Three spin-½ fermions on a ring with a lattice of five wells

Three spin-½ fermions (ħ = m = 1) move in the continuum on a ring of circumference 10, with −5 ≤ x ≤ 5, in the potential v(x) = −cos(πx). They have the Rydberg-dressed repulsion w(r) = 2/[1 + r⁶] along the chord r = (10/π)|sin(πΔx/10)|. E is the lowest doublet without flux. What does a flux Φ of half a quantum do?

Bounds, including those on w and one-particle levels, are rounded outwards (lower ones down, upper ones up). Gaps come from the printed numbers.

The lowest one-particle levels are:
Φ | orbital | free wavenumber | energy to first order in v | certified at least
0 | 1 | 0 | 0 + 0 | −0.100
0 | 2, 3 | ±(1/5)π | 0.197 + 0 ± 0 | 0.080, 0.080
0 | 4, 5 | ±(2/5)π | 0.790 + 0 ± 0 | 0.554, 0.554
½ | 1, 2 | ±(1/10)π | 0.049 + 0 ± 0 | −0.055, −0.055
½ | 3, 4 | ±(3/10)π | 0.444 + 0 ± 0 | 0.294, 0.294
Dropping w gives E ≥ −2 × 0.100 + 0.080 = −0.120, and w ≥ w(10/π) ≥ 0.001 for each of three pairs raises that to −0.117.

A preliminary trial state gives E ≤ 0.28. Bazley's inequality w ≥ P[P(w + c)⁻¹P]⁻¹P − c holds for any projection P and shift c > 0. If P keeps the orbital products with energy under the cutoff 0.28 + 3c, all others stay at or above 0.28, and a finite matrix gives the bound. Projected singly, the pairs in the orbitals (1,1,2), even or odd under exchange, would trade means for harmonic means:
pair | number | ⟨w⟩ | 1/⟨1/(w + 0.1)⟩ − 0.1
(1,1) even | 1 | 0.430 | 0.056
(1,2) odd | 1.5 | 0.430 − 0.387 ≈ 0.043 | 0.012
(1,2) even | 0.5 | 0.430 + 0.387 ≈ 0.817 | 0.155
First order is about −0.120 + 0.430 + 1.5 × 0.043 + 0.5 × 0.817 ≈ 0.783. The cutoff 0.58 keeps 18 doublets and gives 0.139.

Rayleigh–Ritz gives upper bounds, and gaps are relative to w's effect, 0.389.
c | cutoff | states | lower | upper | gap | time
0.1 | 0.58 | 18 | 0.13 | 0.33 | 51% | 40 ms
0.7 | 2.38 | 58 | 0.239 | 0.288 | 13% | 50 ms
1.5 | 4.78 | 161 | 0.261 | 0.272 | 2.8% | 70 ms
3 | 9.28 | 450 | 0.2673 | 0.2693 | 0.51% | 0.19 s
7 | 21.28 | 1562 | 0.26862 | 0.26882 | 0.051% | 1.8 s
So 0.26862 ≤ E ≤ 0.26882.

The same method encloses the other states.
state | bound without w | main orbitals and weight | lower | upper | minus E
lowest quartet at Φ = 0 | 0.060 | degenerate | 0.236666 | 0.236733 | [−0.032154, −0.031887]
lowest doublet at Φ = ½ | −0.165 | degenerate | 0.22610 | 0.22630 | [−0.04272, −0.04232]
lowest quartet at Φ = ½ | 0.184 | degenerate | 0.362659 | 0.362726 | [0.093839, 0.094106]
The flux lowers the ground state by between 0.010366 and 0.010633. The ground state is a quartet at Φ = 0 and a doublet at Φ = ½.

Other repulsions give:
w | ground state at Φ = 0 | at Φ = ½ | shift
0.2/[1 + r⁶] | doublet [−0.03821, −0.03815] | doublet [−0.08162, −0.08156] | [−0.04347, −0.04335]
0.5/[1 + r⁶] | doublet [0.05239, 0.05265] | doublet [0.00911, 0.00936] | [−0.04354, −0.04303]
1/[1 + r⁶] | doublet [0.15136, 0.15212] | doublet [0.10844, 0.10919] | [−0.04368, −0.04217]
3/[1 + r⁶] | quartet [0.30076, 0.30114] | doublet [0.3014, 0.3046] | [0.00026, 0.00384]